Weighted Anderson clusters for the spin-1 Heisenberg distorted diamond chain

Each cell n ∈ ℤ has spins aₙ, bₙ and cₙ of length 1 (ħ = 1), and

H = Σₙ [−aₙ·bₙ − cₙ·aₙ₊₁ + bₙ·cₙ + 2 (aₙ·cₙ + bₙ·aₙ₊₁)].

Bound the ground-state energy per cell, e, by sharing each coupling among its copies in a finite cluster, equally and then optimally.

Gaps and percentage ranges come from the printed, rounded bounds, and the ranges are rounded outwards (lower ends down, upper ends up).

If the translates of K add up to H, then e is at least K's lowest level. All bounds are verified and rounded outwards. On the consecutive sites a₁, b₁, c₁, a₂ (written a₁…a₂), equal shares give

K = −a₁·b₁ − c₁·a₂ + b₁·c₁ + 2 (a₁·c₁ + b₁·a₂).

For total spin 0, with a₁ + b₁ of length 0, 1 or 2, the matrix is [[4, −2√3, 0], [−2√3, −1/2, −√15/2], [0, −√15/2, −19/2]]. The sectors of K begin at −2 − 3√7 ≈ −9.9373 for total spin 0 (3 multiplets), −8.659 for 1 (6), −6.079 for 2 (6), −2.162 for 3 (3) and 3 for 4 (1). So e ≥ −9.938.

On a₁…b₂, equal shares give

K = −(1/2) (a₁·b₁ + a₂·b₂) − c₁·a₂ + b₁·c₁ + 2 (a₁·c₁ + b₁·a₂).

The lowest sectors of K begin at −7.891 for total spin 0 (6 multiplets), −9.665 for 1 (15), −8.461 for 2 (15) and −5.959 for 3 (10). So e ≥ −9.665.

The lowest multiplet has ⟨a₁·b₁⟩ = 0.87 and ⟨a₂·b₂⟩ = 0.58. To first order, moving part of a negative coupling to a copy with a lower mean raises the level. Optimizing and rounding gives

K = 0.25 a₁·b₁ − 1.25 a₂·b₂ − c₁·a₂ + b₁·c₁ + 2 a₁·c₁ + 2 b₁·a₂.

The lowest sectors of K begin at −6.968 for total spin 0, −9.579 for 1, −8.404 for 2 and −5.909 for 3. So e ≥ −9.579.

Matrix-product states of bond dimension χ give e ≤ −7.945 (χ = 2), −8.444 (χ = 4), −8.612 (χ = 8), −8.641 (χ = 16), −8.655 (χ = 32) and −8.656 (χ = 48). For 9 of the 14 clusters tried, picked by their results, the table has the lower bound with equal shares, that level's total spin, and the bound with optimized shares. A gap is the distance to −8.656 as a fraction of |e| ≈ 8.656.

cluster | spins | states | equal shares | total spin | gap | optimized | gap | time
a₁…a₂ | 4 | 81 | −9.938 | 0 | 15% | −9.938 | 15% | 0.01 s
a₁…b₂ | 5 | 243 | −9.665 | 1 | 12% | −9.579 | 11% | 0.02 s
b₁…c₂ | 5 | 243 | −9.016 | 1 | 4.2% | −9.016 | 4.2% | 0.01 s
c₁…a₃ | 5 | 243 | −9.665 | 1 | 12% | −9.579 | 11% | 0.02 s
a₁…c₂ | 6 | 729 | −9.256 | 0 | 6.9% | −9.016 | 4.2% | 0.06 s
a₁…a₃ | 7 | 2187 | −9.078 | 1 | 4.9% | −8.860 | 2.4% | 0.07 s
a₁…b₃ | 8 | 6561 | −9.024 | 2 | 4.3% | −8.837 | 2.1% | 0.2 s
a₁…c₃ | 9 | 19683 | −8.925 | 1 | 3.1% | −8.775 | 1.4% | 1 s
b₁…a₄ | 9 | 19683 | −8.925 | 1 | 3.1% | −8.775 | 1.4% | 1 s

So −8.775 ≤ e ≤ −8.656. The lower bound comes from the row b₁…a₄, whose shares are listed below. Optimized, a₁…a₃ already beats the −8.925 of nine spins with equal shares. The cluster a₁…b₂, which cuts c₀·a₁, b₀·a₁ on the left and b₂·c₂, a₂·c₂, b₂·a₃ on the right, leaves an optimized gap of 0.923, which is 2.6 times the 0.360 of b₁…c₂, which cuts a₁·b₁, a₁·c₁ on the left and c₂·a₃, b₂·a₃ on the right. On a₁…a₃ optimizing gains 0.218. With the rest kept equal, reweighting aₙ·bₙ and cₙ·aₙ₊₁ alone recovers 65% of the unrounded gain; bₙ·cₙ alone, under 0.1%; aₙ·cₙ and bₙ·aₙ₊₁ alone, 99.6% (separate gains need not add up).

On b₁…a₄, the rounded shares below, listed from left to right, prove e ≥ −8.775. At the optimum, some state of the lowest level gives all copies of a term one mean. The means are uncertified.

term | copies' means at equal shares | new shares | common mean at the optimum | trial state
aₙ·bₙ | 0.90, 0.86 | −0.5, −0.5 | 0.892 | 0.858
cₙ·aₙ₊₁ | 0.91, 0.79, 0.91 | −0.36, −0.5, −0.14 | 0.883 | 0.858
bₙ·cₙ | −1.52, −1.28, −1.18 | 0.04, 0.71, 0.25 | −1.333 | −1.330
aₙ·cₙ | −1.50, −1.52 | 1, 1 | −1.424 | −1.403
bₙ·aₙ₊₁ | −1.32, −1.27, −1.66 | 0.61, 1.23, 0.16 | −1.409 | −1.403

The classical energy is −7, so fluctuations deepen it by 23.6 to 25.4%. Linear spin-wave theory gives −8.4749, above [−8.775, −8.656].

With coupling J on aₙ·cₙ and bₙ·aₙ₊₁, the cluster a₁…b₂ has these rounded best shares. The upper bounds use χ ≤ 16.

J | equal-share bound | shares of aₙ·bₙ | e ≥ | e ≤
0.5 | −4.841 | 0.45, −1.45 | −4.812 | −4.626
1 | −6.336 | 0.75, −1.75 | −6.263 | −5.911
3 | −13.262 | 0, −1 | −13.176 | −11.475
4 | −17.005 | 0, −1 | −16.922 | −14.359